Ising trimerized chain, with J₁, J₂, J₃, J₄ and h

Each cell of an infinite trimerized chain has spins a, b and c, each ±1. A prime marks a spin of the previous cell. The energy is the sum over cells of w = J₁(ab + bc) + J₂ac′ + J₃ac + J₄(ab′ + bc′) − h(a + b + c). Bound the least energy per cell, E₀, over all sequences, for (J₁, J₂, J₃, J₄, h) = (2, 5, −1, 2, 4), (−1, 5, 3, 5, 6) and (1, 6, 4, −2, 11).

A sequence is a walk v → v′ on 8 states, the last cell, and w(x) is the cost of appending x. For any function u, u(v′) − u(v) telescopes, so E₀ ≥ min [w + u(v′) − u(v)] over all steps. Any cycle's mean cost is an upper bound, and the best u reaches the minimum mean cycle.

For (2, 5, −1, 2, 4), no step is cheaper than appending +++ to +−−, so E₀ ≥ 4 − 5 − 1 − 4 − 12 = −18. Let fₖ(v) = min [w + fₖ₋₁(v′)], with f₀ = 0, be the least cost of k steps from v.

v | w(+++) | w(++−) | w(+−+) | w(+−−) | w(−++) | w(−+−) | w(−−+) | w(−−−) | f₁ | f₂ | f₃ | f₄
+++ | 0 | 6 | −4 | 10 | −8 | −6 | −4 | 6 | −8 | −20 | −28 | −40
++− | −14 | −8 | −10 | 4 | −2 | 0 | 10 | 20 | −14 | −22 | −34 | −42
+−+ | −4 | 2 | −8 | 6 | −4 | −2 | 0 | 10 | −8 | −16 | −24 | −36
+−− | −18 | −12 | −14 | 0 | 2 | 4 | 14 | 24 | −18 | −26 | −38 | −46
−++ | 0 | 6 | −4 | 10 | −8 | −6 | −4 | 6 | −8 | −20 | −28 | −40
−+− | −14 | −8 | −10 | 4 | −2 | 0 | 10 | 20 | −14 | −22 | −34 | −42
−−+ | −4 | 2 | −8 | 6 | −4 | −2 | 0 | 10 | −8 | −16 | −24 | −36
−−− | −18 | −12 | −14 | 0 | 2 | 4 | 14 | 24 | −18 | −26 | −38 | −46

Cutting the walk into free pieces of k steps gives E₀ ≥ min fₖ/k = −18, −13, −38/3, −23/2. Karp's algorithm finds the cycle (+++ −+−), which gives E₀ ≤ −10, leaving gaps of 24%, 8.8%, 7.8%, 4.4%. Gaps are relative to the full range of the energy per cell, from the minimum to the maximum mean cycle, 34. Take u = min [fₖ + 10k] over k = 0 to 4. Then no excess Δ = w + u(v′) − u(v) + 10 is negative:

v | u | Δ(+++) | Δ(++−) | Δ(+−+) | Δ(+−−) | Δ(−++) | Δ(−+−) | Δ(−−+) | Δ(−−−)
+++ | 0 | 10 | 12 | 6 | 12 | 2 | 0 | 6 | 8
++− | −4 | 0 | 2 | 4 | 10 | 12 | 10 | 24 | 26
+−+ | 0 | 6 | 8 | 2 | 8 | 6 | 4 | 10 | 12
+−− | −8 | 0 | 2 | 4 | 10 | 20 | 18 | 32 | 34
−++ | 0 | 10 | 12 | 6 | 12 | 2 | 0 | 6 | 8
−+− | −4 | 0 | 2 | 4 | 10 | 12 | 10 | 24 | 26
−−+ | 0 | 6 | 8 | 2 | 8 | 6 | 4 | 10 | 12
−−− | −8 | 0 | 2 | 4 | 10 | 20 | 18 | 32 | 34

Δ vanishes along −+− → +++ → −+−, which repeats (+++ −+−), so E₀ = J₃ − J₂ − h = −10. No other cycle ties. A cheapest fault, …(+++ −+−) +++ −++ −+− (+++ −+−)…, pays 2 on +++ → −++. Now vary h ≥ 0 alone. As E₀ is concave, certificates at the crossings and limits (not shown) prove the whole table.

a ground state | E₀ | range
(+++ −+−) | −6 − h | 0 ≤ h ≤ 9
(+++) | 12 − 3h | h ≥ 9

For (−1, 5, 3, 5, 6), no step is cheaper than appending +++ to +−−, so E₀ ≥ −2 − 5 + 3 − 10 − 18 = −32.

v | w(+++) | w(++−) | w(+−+) | w(+−−) | w(−++) | w(−+−) | w(−−+) | w(−−−) | f₁ | f₂ | f₃ | f₄
+++ | −2 | 6 | 4 | 8 | −14 | 6 | −12 | 4 | −14 | −28 | −46 | −60
++− | −22 | −14 | 4 | 8 | −14 | 6 | 8 | 24 | −22 | −36 | −50 | −68
+−+ | −12 | −4 | −6 | −2 | −4 | 16 | −2 | 14 | −12 | −34 | −48 | −62
+−− | −32 | −24 | −6 | −2 | −4 | 16 | 18 | 34 | −32 | −46 | −60 | −78
−++ | −2 | 6 | 4 | 8 | −14 | 6 | −12 | 4 | −14 | −28 | −46 | −60
−+− | −22 | −14 | 4 | 8 | −14 | 6 | 8 | 24 | −22 | −36 | −50 | −68
−−+ | −12 | −4 | −6 | −2 | −4 | 16 | −2 | 14 | −12 | −34 | −48 | −62
−−− | −32 | −24 | −6 | −2 | −4 | 16 | 18 | 34 | −32 | −46 | −60 | −78

So E₀ ≥ min fₖ/k = −32, −23, −20, −39/2. Karp's algorithm finds the cycle (+++ −−+ +−−), which gives E₀ ≤ −46/3, leaving gaps of 34%, 16%, 9.5%, 8.4%. Gaps are relative to the full range, 148/3. Take u = min [fₖ + (46/3)k] over k = 0 to 4. Then no excess Δ = w + u(v′) − u(v) + 46/3 is negative:

v | u | Δ(+++) | Δ(++−) | Δ(+−+) | Δ(+−−) | Δ(−++) | Δ(−+−) | Δ(−−+) | Δ(−−−)
+++ | 0 | 40/3 | 44/3 | 16 | 20/3 | 4/3 | 44/3 | 0 | 8/3
++− | −20/3 | 0 | 4/3 | 68/3 | 40/3 | 8 | 64/3 | 80/3 | 88/3
+−+ | −10/3 | 20/3 | 8 | 28/3 | 0 | 44/3 | 28 | 40/3 | 16
+−− | −50/3 | 0 | 4/3 | 68/3 | 40/3 | 28 | 124/3 | 140/3 | 148/3
−++ | 0 | 40/3 | 44/3 | 16 | 20/3 | 4/3 | 44/3 | 0 | 8/3
−+− | −20/3 | 0 | 4/3 | 68/3 | 40/3 | 8 | 64/3 | 80/3 | 88/3
−−+ | −10/3 | 20/3 | 8 | 28/3 | 0 | 44/3 | 28 | 40/3 | 16
−−− | −50/3 | 0 | 4/3 | 68/3 | 40/3 | 28 | 124/3 | 140/3 | 148/3

Δ vanishes along +−− → +++ → −−+ → +−−, which repeats (+++ −−+ +−−), so E₀ = (2J₁ − J₂ − J₃ − 6J₄ − h)/3 = −46/3. No other cycle ties. A cheapest fault, …(+++ −−+ +−−) +++ −++ −−+ +−− (+++ −−+ +−−)…, pays 4/3 on +++ → −++. Now vary h ≥ 0 alone.

a ground state | E₀ | range
(+++ −−−) | −14 | 0 ≤ h ≤ 2
(+++ −−+ +−−) | (−40 − h)/3 | 2 ≤ h ≤ 8
(++−) | −8 − h | 8 ≤ h ≤ 12
(+++) | 16 − 3h | h ≥ 12

For (1, 6, 4, −2, 11), no step is cheaper than appending +++ to ++−, so E₀ ≥ 2 − 6 + 4 − 33 = −33.

v | w(+++) | w(++−) | w(+−+) | w(+−−) | w(−++) | w(−+−) | w(−−+) | w(−−−) | f₁ | f₂ | f₃ | f₄
+++ | −25 | −13 | −3 | 13 | −21 | 7 | 5 | 37 | −25 | −50 | −75 | −100
++− | −33 | −21 | −19 | −3 | −5 | 23 | 13 | 45 | −33 | −58 | −83 | −108
+−+ | −21 | −9 | 1 | 17 | −25 | 3 | 1 | 33 | −25 | −50 | −75 | −100
+−− | −29 | −17 | −15 | 1 | −9 | 19 | 9 | 41 | −29 | −54 | −79 | −104
−++ | −25 | −13 | −3 | 13 | −21 | 7 | 5 | 37 | −25 | −50 | −75 | −100
−+− | −33 | −21 | −19 | −3 | −5 | 23 | 13 | 45 | −33 | −58 | −83 | −108
−−+ | −21 | −9 | 1 | 17 | −25 | 3 | 1 | 33 | −25 | −50 | −75 | −100
−−− | −29 | −17 | −15 | 1 | −9 | 19 | 9 | 41 | −29 | −54 | −79 | −104

So E₀ ≥ min fₖ/k = −33, −29, −83/3, −27. Karp's algorithm finds the cycle (+++), which gives E₀ ≤ −25, leaving gaps of 12%, 6.1%, 4.0%, 3.0%. Gaps are relative to the full range, 66. Take u = min [fₖ + 25k] over k = 0 to 4. Then no excess Δ = w + u(v′) − u(v) + 25 is negative:

v | u | Δ(+++) | Δ(++−) | Δ(+−+) | Δ(+−−) | Δ(−++) | Δ(−+−) | Δ(−−+) | Δ(−−−)
+++ | 0 | 0 | 4 | 22 | 34 | 4 | 24 | 30 | 58
++− | −8 | 0 | 4 | 14 | 26 | 28 | 48 | 46 | 74
+−+ | 0 | 4 | 8 | 26 | 38 | 0 | 20 | 26 | 54
+−− | −4 | 0 | 4 | 14 | 26 | 20 | 40 | 38 | 66
−++ | 0 | 0 | 4 | 22 | 34 | 4 | 24 | 30 | 58
−+− | −8 | 0 | 4 | 14 | 26 | 28 | 48 | 46 | 74
−−+ | 0 | 4 | 8 | 26 | 38 | 0 | 20 | 26 | 54
−−− | −4 | 0 | 4 | 14 | 26 | 20 | 40 | 38 | 66

Δ vanishes along +++ → +++, which repeats (+++), so E₀ = 2J₁ + J₂ + J₃ + 2J₄ − 3h = −25. No other cycle ties. A cheapest fault, …(+++) ++− +++ (+++)…, pays 4 on +++ → ++−. Now vary J₄ alone.

a ground state | E₀ | range
(+++) | 2J₄ − 21 | J₄ ≤ 0
(++−) | −21 | 0 ≤ J₄ ≤ 22/3
(+++ −−+ +−−) | (−19 − 6J₄)/3 | J₄ ≥ 22/3